Certifying the spin gap of a C₁₂H₁₂ dianion with one pentagon in the Pariser–Parr–Pople model

The neutral parent is C₁₂H₁₂, with the SMILES C=CC=C1C=CC(=CC=C)C1=C. Its 12 carbons, numbered in that order, have one π orbital each, and the 12 bonds are 1–2–…–10, 11–12, 4–11 and 7–11. The Hamiltonian is H = −t Σ hᵢⱼ + U Σ nᵢ↑nᵢ↓ + Σ Vᵢⱼ(nᵢ − 1)(nⱼ − 1), where hᵢⱼ = Σσ (c†ᵢσ cⱼσ + h.c.) hops along a bond. Here t = 2.4 eV and U = 11.26 eV. The geometry is idealized as flat, with bonds of 1.4 Å, regular rings, radial bonds from the rings and 120° angles in the chains; 1–2–3–4, 2–3–4–11, 11–7–8–9 and 7–8–9–10 are trans. The last sum has each pair of atoms once. At r Å apart, Vᵢⱼ is Ohno's form U/√(1 + (Ur/14.4)²) rounded to 0.01 eV, which at the shortest distances gives 7.59 eV at 1.40 Å, 5.54 eV at 2.265 Å and 5.25 eV at 2.425 Å.

For 14 π electrons in this finite lattice model, E(S) is the lowest energy with total spin S. Which spin lies lowest, and by how much?

Bounds are rounded outwards (lower ones down, upper ones up). Gaps and ratios come from the rounded numbers.

The Hückel levels are −5.618, −4.038, −3.274, −2.400, −1.994, −0.569, 0.683, 1.109, 3.143, 3.195, 4.606 and 5.157 eV, so 14 free electrons close a shell below a gap of 0.426 eV. Atom by atom, the frontier orbitals are (0.42, −0.12, −0.39, 0.23, 0.32, −0.32, −0.23, 0.39, 0.12, −0.42, 0, 0) at 0.683 eV and (0.30, −0.14, −0.24, 0.25, −0.17, −0.17, 0.25, −0.24, −0.14, 0.30, 0.29, −0.63) at 1.109 eV. The table has the first four of the six possible spins.

S | multiplets | free electrons | E(S) ≤ (Lanczos vector)
0 | 169,884 | −34.42 | −2.998
1 | 283,140 | −33.99 | −2.879
2 | 141,570 | −30.28 | 0.355
3 | 30,030 | −25.09 | 4.138

The trial states suggest Δ = E(1) − E(0) ≈ 0.119 eV, but a positive lower bound on Δ needs a lower bound on E(1) above −2.998 eV. We minimize ⟨H⟩ over moments for which ⟨A†B⟩ is a positive semidefinite matrix, and verify the dual solution in interval arithmetic. The sector enters as ⟨A†Z⟩ = 0 for Z = Σnᵢ − 14 and the total Sᶻ − S and S⁺, which annihilate a multiplet's top state. Moments are averaged over the symmetry (1↔10, 2↔9, 3↔8, 4↔7, 5↔6). Rung 0 draws A and B from 1, cᵢσ, nᵢ, nᵢ↑nᵢ↓, cᵢ↑cᵢ↓ and the spins Sᵢ, and each later rung adds a family, all together with adjoints, spin-rotated images and i ↔ j.

rung | added | moments | seconds | E(0) ≥ | E(1) ≥ | Δ ≥ | Δ ≤
0 | – | 261 and 474 | 0.6 | −11.213 | −10.894 | −7.896 | 8.334
1 | nᵢ↓cᵢ↑ on the 12 atoms | 364 and 680 | 0.9 | −8.506 | −7.859 | −4.861 | 5.627
2 | c†ᵢσ cⱼσ′ and cᵢσ cⱼσ′ on the 12 bonds | 797 and 1826 | 11 | −5.454 | −4.600 | −1.602 | 2.575
3 | Sᶻᵢcⱼ↑ + S⁻ᵢcⱼ↓ on the 12 bonds | 1144 and 2520 | 19 | −4.860 | −4.263 | −1.265 | 1.981
4 | nᵢcⱼ↑ on the 12 bonds | 1702 and 3651 | 43 | −4.387 | −3.808 | −0.810 | 1.508

No rung proves Δ > 0: the last leaves 0.929 eV between the bounds on E(1), which is 7.8 times the expected gap. The differences of each rung's two lower bounds, 0.647, 0.854, 0.597 and 0.579 eV from rung 1 on, are only estimates. At rung 2, a rotation-invariant mixture with only ⟨S²⟩ ≥ 2 has 797 moments and gives E(1) ≥ −5.369 eV, a loss of 0.769 eV. Keeping Sᶻ = 1 but dropping the condition on S⁺ gives −4.613 eV, a loss of 0.013 eV.

Some uncertified moments at rung 4, beside the symmetry-averaged trial states', are:

moment | S = 0, optimum | S = 0, trial | S = 1, optimum | S = 1, trial
⟨Sᶻ₁⟩ | 0.000 | 0.000 | 0.137 | 0.141
⟨Sᶻ₂⟩ | 0.000 | 0.000 | 0.028 | 0.019
⟨Sᶻ₃⟩ | 0.000 | 0.000 | 0.067 | 0.050
⟨Sᶻ₄⟩ | 0.000 | 0.000 | 0.073 | 0.096
⟨Sᶻ₅⟩ | 0.000 | 0.000 | 0.074 | 0.073
⟨Sᶻ₁₁⟩ | 0.000 | 0.000 | 0.011 | −0.006
⟨Sᶻ₁₂⟩ | 0.000 | 0.000 | 0.231 | 0.249
⟨h₁₂⟩ | 1.332 | 1.358 | 1.306 | 1.359
⟨h₂₃⟩ | 1.254 | 1.242 | 1.234 | 1.217
⟨h₃₄⟩ | 0.993 | 0.994 | 1.020 | 1.078
⟨h₄₅⟩ | 1.130 | 1.277 | 1.026 | 0.929
⟨h₄,₁₁⟩ | 0.893 | 0.666 | 0.945 | 0.915
⟨h₅₆⟩ | 1.179 | 1.014 | 1.281 | 1.399
⟨h₁₁,₁₂⟩ | 1.324 | 1.605 | 1.210 | 1.237
electrons per orbital at −0.569 | 1.870 | 1.918 | 1.808 | 1.915
electrons per orbital at 0.683 | 1.350 | 1.761 | 1.079 | 1.038
electrons per orbital at 1.109 | 0.715 | 0.302 | 0.992 | 1.008
electrons per orbital at 3.143 | 0.075 | 0.077 | 0.102 | 0.071

For the plain Hubbard model on the same graph, in units of t, the first rungs give these lower bounds on Δ.

model | E(0) ≤ | E(1) ≤ | difference | rung 1 | rung 2 | rung 3
Hubbard, U = 1t | −10.431 | −10.362 | 0.069 | −0.097 | −0.064 | 0.000
Hubbard, U = 2t | −6.931 | −6.916 | 0.015 | −0.498 | −0.351 | −0.182
Hubbard, U = 4t | −0.879 | −0.904 | −0.025 | −1.209 | −0.834 | −0.470